Quantum bond vibrations in a C₁₅H₁₃ skeleton with one five-membered ring and one eight-membered ring

In a Su–Schrieffer–Heeger model without Coulomb terms, 15 π electrons in all, each of spin ½, move on 15 carbon atoms, bonded along 1–2–3–4–5–6–7–8–9–10–11–12–13–14–15–8, 5–9. The one-electron matrix h has −t on each of the 16 bonds, and each t is the coordinate of its own untruncated oscillator, with the potential (t − 1)²/κ and the quantum ω. In units of an unstrained bond's hopping, κ = 0.5 and ω = 0.2. Enclose the ground energy E, counted from the free oscillators' zero-point energy.

Bounds are rounded outwards (lower ones down, upper ones up), and both terms of a bond's energy are rounded so as to lower it. The tables' gaps come from the printed numbers.

At t = 1, det(x + h) = x(x¹⁴ − 16x¹² + 100x¹⁰ − 2x⁹ − 312x⁸ + 16x⁷ + 510x⁶ − 44x⁵ − 412x⁴ + 46x³ + 133x² − 12x − 9). The occupied Hückel levels are −2.379, −1.829, −1.629, −1.473, −1.100, −0.854, −0.362, 0, the last singly, which before rounding give −19.253. A Lewis structure that doubles 2–3, 4–5, 6–7, 8–15, 9–10, 11–12, 13–14, at t = 1.5, gives E ≤ −7·2.5 = −17.5.

At any geometry the electrons' energy is at least −tr|X|, with X = h − μ, and tr|X| ≤ tr(A + XA⁻¹X)/2 for every matrix A > 0. That is quadratic in the t's, so H lies above a set of softened harmonic oscillators. For μ = 0 and a diagonal A, each atom adds −A/2. A bond gains −ct², with c the mean of 1/A on its two atoms, and its ground energy is −c/(1 − κc) + (ω/2)(√(1 − κc) − 1).
A = 2, as in McClelland's bound, gives E ≥ −15·1 − 16(0.6667 + 0.0134) = −25.8816. Better, take A = 1.4 on the one atom with one bond, 1.9 on the eleven atoms with two bonds and 2.3 on the three atoms with three bonds:
one bond of type 1–2: c = 165/266, 1 − κc = 367/532, energy −0.8992 − 0.017
eight bonds of type 2–2: c = 10/19, 1 − κc = 14/19, energy −0.7143 − 0.0142
five bonds of type 2–3: c = 210/437, 1 − κc = 332/437, energy −0.6326 − 0.0129
two bonds of type 3–3: c = 10/23, 1 − κc = 18/23, energy −0.5556 − 0.0116
So E ≥ −(1·1.4 + 11·1.9 + 3·2.3)/2 − 1·0.9162 − 8·0.7285 − 5·0.6455 − 2·0.5672 = −25.7061.

From above, relaxing the bonds to t = 1 + κp, with p the bond order, moves the levels to −3.03, −2.39, −2.15, −1.94, −1.42, −1.15, −0.54, −0.04, at an elastic cost of 3.038. From the unrounded levels, that determinant gives E ≤ −22.268, and mixing in states with one phonon and one electron–hole pair gives E ≤ −22.352 (40 ms). The tables give upper minus lower bound relative to the upper bound's gain over Hückel, here 3.099. The choice A = |X|, with μ at the Fermi level, makes the inequality exact at one geometry, but here μ lies on the half-filled level, so |X| is singular. The first two rows are worked above, and the last bound is a separate certificate with a full matrix A.
A | E ≥ | gap
a number | −25.8816 | 114%
by number of bonds | −25.7061 | 108%
optimized (20 ms) | −22.859 | 16%

The optimized A leaves frequencies of 0.50, 0.56, 0.59, 0.65, 0.69, 0.70, 0.71, 0.72, 0.73, 0.79, 0.82, 0.83, 0.84, 0.86, 0.87, 0.88 times ω. Against the determinant it loses 0.591, 28% of that in the potential's minimum and 72% in zero-point energy, while the phonon admixture gains 0.084. Uncertified:
bonds | relaxed t | mean t in the lower bound
1–2 | 1.45 | 1.44
2–3 | 1.21 | 1.22
3–4 | 1.41 | 1.40
4–5 | 1.22 | 1.23
5–6 | 1.28 | 1.28
5–9 | 1.28 | 1.27
6–7 | 1.34 | 1.34
7–8 | 1.30 | 1.29
8–9 | 1.21 | 1.21
8–15 | 1.25 | 1.26
9–10 | 1.26 | 1.27
10–11, 14–15 | 1.35 | 1.34
11–12, 13–14 | 1.27 | 1.28
12–13 | 1.35 | 1.33

one change | range of relaxed t | E ≥, optimized A | E ≤ | gap
ω = 0.03 | as above | −22.449 | −22.282 | 5.5%
ω = 0.3 | as above | −23.064 | −22.388 | 22%
ω = 0.5 | as above | −23.439 | −22.449 | 31%
ω = 1 | as above | −24.273 | −22.568 | 51%
κ = 0.1 | 1.04 to 1.09 | −20.038 | −19.873 | 27%
κ = 0.2 | 1.09 to 1.18 | −20.758 | −20.493 | 21%
κ = 0.3 | 1.13 to 1.27 | −21.465 | −21.113 | 19%
κ = 1.2 | 1.41 to 2.13 | −27.684 | −26.714 | 13%
κ = 1.5 | 1.46 to 2.42 | −29.763 | −28.601 | 12%